The mixture A₂B in a two-dimensional trap, with Coulomb forces

Two bosons A of mass 6 and one particle B of mass 1 move in ℝ², each with p²/2m + ½mx² (ħ = ω = 1). A pair at distance r has V = 0.5/r for AA and V = 1/r for AB. E is the ground-state energy.

Bounds, including those on the pairs' levels, are rounded outwards (lower ones down, upper ones up). The gap and its percentage come from the printed numbers.

The total mass is 12 + 1 = 13. Post's identity makes H − 1 a sum of pair terms ½wp² + ½kr² + V, with k = mm′/13 and w = (m + m′)²/(13mm′). Bazley's projection certifies their levels.
pair | number | k | w | √(wk) | first order | level ≥
AA | 1 | 36/13 | 4/13 | 0.9231 | 0.9231 + 1.5350 | 2.0802
AB | 2 | 6/13 | 49/78 | 0.5385 | 0.5385 + 1.6410 | 1.6092
So E ≥ 1 + 2.0802 + 2 × 1.6092 = 6.2986.

The internal kinetic energy of A₂ can be reshared, since any normalized mix of pᵢ − P/N, pⱼ − P′/N′ and two species' relative momentum is conjugate to r, with P and P′ their total momenta. A share s from N bosons of total mass M gives like pairs w = 4s/M, and n unlike pairs √w = Σ√(s(N − 1)²/Mn) + √((M + M′)²/13MM′n). A gives 0.92 (was 12/13) to AA and 0.08 (was 1/13) to AB (0.35 s to optimize).
pair | w, rounded down | √(wk) | first order | level ≥
AA | 0.92 × 1/3 ≥ 0.30666 | 0.9215 | 0.9215 + 1.5363 | 2.0791
AB | [√(0.08 × 1/24) + √(13/24)]² ≥ 0.62998 | 0.5392 | 0.5392 + 1.6398 | 1.6098
Now E ≥ 1 + 2.0791 + 2 × 1.6098 = 6.2987.

From above take exp(−½Σar²), with a = 1.6 for AA and 0.19 for AB. A pair has ⟨r²⟩ = R and ⟨1/r⟩ = √(π/R), where R is its resistance in a network of conductances a. Modes within A have stiffness 2 × 1.6 + 1 × 0.19 = 3.39. Energies are rounded up.
pair | R | (1/2)a(1/m + 1/m′) | (1/2)kR | ⟨V⟩ | all such pairs
AA | 2/3.39 ≈ 0.58997 | 0.2667 | 0.8169 | 1.1538 | 2.2374
AB | (1/2)/3.39 + 1/0.3800 ≈ 2.779 | 0.1109 | 0.6414 | 1.0633 | 3.6312
With the centre of mass, E ≤ 6.8686.

So 6.2987 ≤ E ≤ 6.8686. The gap 0.5699 is 17% of the trial state's Σ|⟨V⟩| = 3.28, and resharing gained little. Gaussians of the unrounded widths overshoot the reshared levels by totals of 0.1515 for AA and 0.4165 for AB, leaving 0.0019 for the trial state's extra kinetic energy and rounding.

Scaling every V gives:
V for AB | A's share to AB | Post | reshared | upper
0.2/r | 0.068 | 3.865 | 3.865 | 3.909
4/r | 0.079 | 11.895 | 11.894 | 14.683